A moment hierarchy for spins 1 on a polyhedron of 16 triangles and 2 quadrilaterals

All 12 sites have spin s = 1. H = Σ J Sᵢ·Sⱼ over 28 bonds:
J = 1 on the path 1–2–…–12, 1–4, 1–5, 1–12, 2–9, 2–12, 3–7, 3–9, 4–7, 5–7, 5–11, 5–12, 6–8, 6–11, 7–9, 8–10, 9–12, 10–12
It has 531,441 states and 16 site symmetries. Enclose its ground-state energy E₀.

Bounds are rounded outwards (lower ones down, upper ones up). Gaps and percentages come from the printed bounds.

Luttinger–Tisza. The matrix J has det(x − J) = x²(x + 2)⁵(x − 2)³(x² − 4x − 4). Its lowest eigenvalue is −2 (5-fold), so J + μ ⪰ 0 for μ = 2. Then H + ½Σ μSᵢ² is a sum of squares, and E₀ ≥ −½Σ μ s(s+1) = −½(12×2×2) ≥ −24.000. With s² instead, unentangled states have ⟨H⟩ ≥ −12.000.

Or split H into solvable pieces and their symmetry images, and add up the minima. S(A) sums the spins on the sites A:
  S(5,9)·S(7,12) ≥ −2×(2 + 1) = −6
  0.5 S(1,2,12)² ≥ 0 [8 images]
Subtract the squares' s(s+1) terms, 12×2 = 24. So E₀ ≥ −6 − 24 = −30.

From above, couple spins of sizes a and b to c (a ⊗ b → c), step by step. In a coupled state Sᵢ acts as gᵢS(A) (projection theorem), with g = 1 at first. Joining A to B adds the energy K times the product S(A)·S(B), where K = Σ J gᵢgⱼ over the bonds between them:
  Align S(1,3) to 2: g = 1/2.
  Align S(2,4) to 2: g = 1/2.
  Align S(5,9) to 2: g = 1/2.
  Align S(6,10) to 2: g = 1/2.
  Align S(7,12) to 2: g = 1/2.
  Align S(8,11) to 2: g = 1/2.
  S(5,9) with S(7,12), 2 ⊗ 2 → 0: product (0 − 6 − 6)/2 = −6, K = 4×1×(1/2)×(1/2) = 1, energy −6.
  S(1,3) with S(2,4), 2 ⊗ 2 → 0: product (0 − 6 − 6)/2 = −6, K = 4×1×(1/2)×(1/2) = 1, energy −6.
  S(6,10) with S(8,11), 2 ⊗ 2 → 0: product (0 − 6 − 6)/2 = −6, K = 4×1×(1/2)×(1/2) = 1, energy −6.
So E₀ ≤ −3×6 = −18, with S = 0.

Matrix-product states of spin 0 keeping 10, 30, 100 and 141 multiplets (0.9 s) certify E₀ ≤ −18.621, −18.640, −18.640 and −18.640. From below, minimize ⟨H⟩ over moments that obey ⟨O†O⟩ ≥ 0 for O in a growing span of operators, and two commutator conditions that any ground state meets. Quadratics are Sᵢ·Sⱼ, Sᵢ×Sⱼ and the symmetric traceless tensors SᵢᵃSⱼᵇ (also with i = j). Gaps are relative to the best trial energy, −18.640:
  the identity and the 12 spins, which is Luttinger–Tisza with the best μ (9 moments, <0.1 s): E₀ ≥ −24.000, gap 29%
  + quadratics on the 28 bonds (110 moments, <0.1 s): E₀ ≥ −19.378, gap 4.0%
  + quadratics on 62 pairs within distance 2 (189 moments, 0.2 s): E₀ ≥ −19.205, gap 3.0%
  + quadratics on all 66 pairs (189 moments, 0.2 s): E₀ ≥ −19.197, gap 3.0%
  + ⟨[H, Sᵢ·Sⱼ×Sₖ]⟩ = 0 (189 moments, 0.1 s): E₀ ≥ −19.172, gap 2.9%
  + ⟨[O†, [H, O]]⟩ ≥ 0 (189 moments, 0.5 s): E₀ ≥ −19.012, gap 2.0%
  + Sᵢ(Sⱼ·Sₖ) and Sᵢ·Sⱼ×Sₖ on connected sites (1733 moments, 5 s): E₀ ≥ −18.735, gap 0.51%
So −1.5613 ≤ E₀/12 ≤ −1.5533. Entanglement gains at least −12 + 18.64 = 6.64, and the enclosure's width, 0.095, is 1.4% of that.

The quadratics gain 4.803 in reaching −19.197. That bound falls to −19.824 (13% of the gain lost) without Sᵢ·Sⱼ, falls to −22.703 (73% of the gain lost) without Sᵢ×Sⱼ and falls to −19.236 (under 1% of the gain lost) without the tensors.

Uncertified mean ⟨Sᵢ·Sⱼ⟩ in the last relaxation (trial state in brackets), for 64 of the 66 pairs:
  distance 1: −1.387 (−1.424) on 8 pairs like 1–2, −0.155 (−0.114) on 16 pairs like 1–5, −1.290 (−1.356) on 4 pairs like 5–7
  distance 2: 0.863 (0.910) on 4 pairs like 1–3, 0.053 (0.023) on 8 pairs like 1–6, 0.108 (0.083) on 16 pairs like 1–7, 0.032 (0.022) on 4 pairs like 1–11
  distance 3: −0.132 (−0.067) on 4 pairs like 1–8
The pieces' gap of 61% arises as the trial state's unrounded correlations give S(5,9)·S(7,12) ≈ −5.43 against −6 and 0.5 S(1,2,12)² ≈ 1.3 against 0.

With ⟨H⟩ at most the trial energy, quadratics and commutators certify that in any ground state ⟨Sᵢ·Sⱼ⟩, averaged over the 16 pairs like 1–5, is in [−0.644, −0.064], out of [−2, 1]. Likewise S(S+1) ≤ 1.8, so the total spin is 0.